Thermal magnetization of the spin-½ Heisenberg antiferromagnet in a field on the hyperoctagon lattice at T = 12

The infinite hyperoctagon lattice has sites A, B, C and D in each cell (x,y,z). The bonds are A–B, A–C(1,0,0), A–D(0,0,−1), B–C, B–D, C–D(0,1,0) and their translates, where a bare letter means cell 0. Each site has Pauli matrices σ = (X, Y, Z), and H is the sum of σᵢ·σⱼ over bonds and −2 Zᵢ over sites. Bound ⟨Z₁⟩, where spin 1 is on A, in any equilibrium state at temperature T = 12 that has all of H's symmetries.

Bounds are rounded outwards (lower ones down, upper ones up), unless marked "about". Gaps come from the printed numbers.

In equilibrium no local operator a can lower the free energy, which gives the energy–entropy balance ⟨a†[H,a]⟩/T ≥ ⟨a†a⟩ ln(⟨a†a⟩/⟨aa†⟩). The right side is convex, and so at least its tangent (1 + t)⟨a†a⟩ − c⟨aa†⟩ whenever c ≥ eᵗ.

Number the nearby sites 2 = B, 3 = C(1,0,0), 4 = D(0,0,−1), 5 = C, 6 = D. Then [H, X₁] = −2iZ₁Y₂ + 2iY₁Z₂ − 2iZ₁Y₃ + 2iY₁Z₃ − 2iZ₁Y₄ + 2iY₁Z₄ − 4iY₁ and [H, Z₁] = −2iY₁X₂ + 2iX₁Y₂ − 2iY₁X₃ + 2iX₁Y₃ − 2iY₁X₄ + 2iX₁Y₄, and so on. Symmetry, with complex conjugation, reduces the averages needed below to m₁ = ⟨Z₁⟩, m₂ = ⟨X₁X₂⟩, m₃ = ⟨Z₁Z₂⟩, m₄ = ⟨X₁X₂Z₃⟩, m₅ = ⟨Z₁X₂X₃⟩, m₆ = ⟨X₂X₃⟩, m₇ = ⟨Z₁Z₂Z₃⟩ and m₈ = ⟨Z₂Z₃⟩. Each inequality is scaled to whole numbers.

For a lower bound:
a = Z₂ − X₁X₂ + Z₁ + Z₁Z₂ has ⟨a†a⟩ = 4 + 4m₁ + 2m₂ + 2m₃, ⟨aa†⟩ = 4 + 4m₁ + 2m₂ + 2m₃ and ⟨a†[H,a]⟩ = 8m₁ − 40m₂ − 8m₃ − 32m₄ − 16m₅ − 16m₆, and with t = 0, c = 1 gives m₁ − 5m₂ − m₃ − 4m₄ − 2m₅ − 2m₆ ≥ 0.
a = X₂ + iY₂ + Z₁X₂ + iZ₁Y₂ has ⟨a†a⟩ = 4 − 4m₃, ⟨aa†⟩ = 4 + 8m₁ + 4m₃ and ⟨a†[H,a]⟩ = −8 + 16m₁ − 48m₂ − 8m₃ − 16m₇ + 16m₈, and with t = 0, c = 1 gives −1 + 14m₁ − 6m₂ + 11m₃ − 2m₇ + 2m₈ ≥ 0.
a = X₂ + iY₂ − X₁Z₂ − iY₁Z₂ has ⟨a†a⟩ = 4 − 4m₁ − 4m₂, ⟨aa†⟩ = 4 + 4m₁ + 4m₂ and ⟨a†[H,a]⟩ = −8 + 32m₁ − 32m₂ − 24m₃ + 16m₆, and with t = 1/8, c = 17/15 gives −19 + 351m₁ + 191m₂ − 60m₃ + 40m₆ ≥ 0.
a = X₁Z₂ + iY₁Z₂ + Z₁X₂ + iZ₁Y₂ has ⟨a†a⟩ = 4 − 4m₁ + 4m₂, ⟨aa†⟩ = 4 + 4m₁ + 4m₂ and ⟨a†[H,a]⟩ = −16 + 32m₁ − 64m₂ − 16m₃ + 48m₄ + 16m₅ − 32m₆, and with t = −1/8, c = 23/26 gives −101 + 757m₁ − 413m₂ − 104m₃ + 312m₄ + 104m₅ − 208m₆ ≥ 0.
a = X₁X₂ + iX₁Y₂ + iY₁X₂ − Y₁Y₂ has ⟨a†a⟩ = 4 − 8m₁ + 4m₃, ⟨aa†⟩ = 4 + 8m₁ + 4m₃ and ⟨a†[H,a]⟩ = −32 + 96m₁ − 32m₂ − 64m₃ + 32m₄ + 32m₇ − 32m₈, and with t = −1/4, c = 11/14 gives −53 + 426m₁ − 56m₂ − 109m₃ + 56m₄ + 56m₇ − 56m₈ ≥ 0.
Added with weights 121, 111, 10, 1, 4, these make −614 + 7646m₁ + 2m₂ − 40m₃ + 52m₄ − 138m₅ − 50m₆ + 2m₇ − 2m₈ ≥ 0. As no m exceeds 1 in size, m₁ ≥ 164/3823, about 0.043.

For an upper bound:
a = X₂ − iY₂ has ⟨a†a⟩ = 2 + 2m₁, ⟨aa†⟩ = 2 − 2m₁ and ⟨a†[H,a]⟩ = 8 − 4m₁ − 12m₂ − 12m₃, and with t = 1/4, c = 9/7 gives 31 − 227m₁ − 42m₂ − 42m₃ ≥ 0.
a = X₂ − iY₂ + X₁Z₂ − iY₁Z₂ has ⟨a†a⟩ = 4 + 4m₁ − 4m₂, ⟨aa†⟩ = 4 − 4m₁ + 4m₂ and ⟨a†[H,a]⟩ = 24 − 64m₂ − 24m₃ + 16m₆, and with t = 1/2, c = 5/3 gives 4 − 19m₁ + 11m₂ − 3m₃ + 2m₆ ≥ 0.
a = X₂ − iY₂ − Z₁X₂ + iZ₁Y₂ has ⟨a†a⟩ = 4 − 4m₃, ⟨aa†⟩ = 4 − 8m₁ + 4m₃ and ⟨a†[H,a]⟩ = 24 − 16m₁ − 48m₂ − 40m₃ + 16m₇ + 16m₈, and with t = 1/2, c = 5/3 gives 2 − 11m₁ − 3m₂ + 7m₃ + m₇ + m₈ ≥ 0.
a = X₁X₂ − iX₁Y₂ − iY₁X₂ − Y₁Y₂ has ⟨a†a⟩ = 4 + 8m₁ + 4m₃, ⟨aa†⟩ = 4 − 8m₁ + 4m₃ and ⟨a†[H,a]⟩ = 32 + 32m₁ − 32m₂ − 32m₄ − 32m₇ − 32m₈, and with t = 1, c = 11/4 gives 17 − 106m₁ − 8m₂ + 9m₃ − 8m₄ − 8m₇ − 8m₈ ≥ 0.
Added with weights 1, 7, 8, 1, these make 92 − 554m₁ + 3m₂ + 2m₃ − 8m₄ + 14m₆ ≥ 0. As no m exceeds 1 in size, m₁ ≤ 119/554, about 0.215.

Imposing this for every a on k connected sites, at 12 equally spaced t up to ±0.6875, with stationarity and positive density matrices on k + 1 sites, is a semidefinite program. Gaps are relative to the last interval's midpoint, 0.128.
k | shapes of k sites | unknown averages | m₁ ≥ | m₁ ≤ | gap | time
1 | 1 | 3 | −0.144 | 0.306 | 352% | 0.06 s
2 | 1 | 8 | 0.093 | 0.162 | 54% | 0.1 s
3 | 1 | 45 | 0.103 | 0.153 | 39% | 1 s

At k = 3, the range is [−1.000, 1.000] without the balance inequalities, [0.101, 0.216] with only the negative t, [0.092, 0.153] with only the positive t, and [0.102, 0.155] with four t up to ±0.5625. Leaving out stationarity changes neither end by as much as 0.001. At other temperatures, with the t spaced to suit, it is [0.037, 0.041] at T = 48, [0.066, 0.080] at T = 24, [0.112, 0.274] at T = 6 and [0.042, 0.423] at T = 3.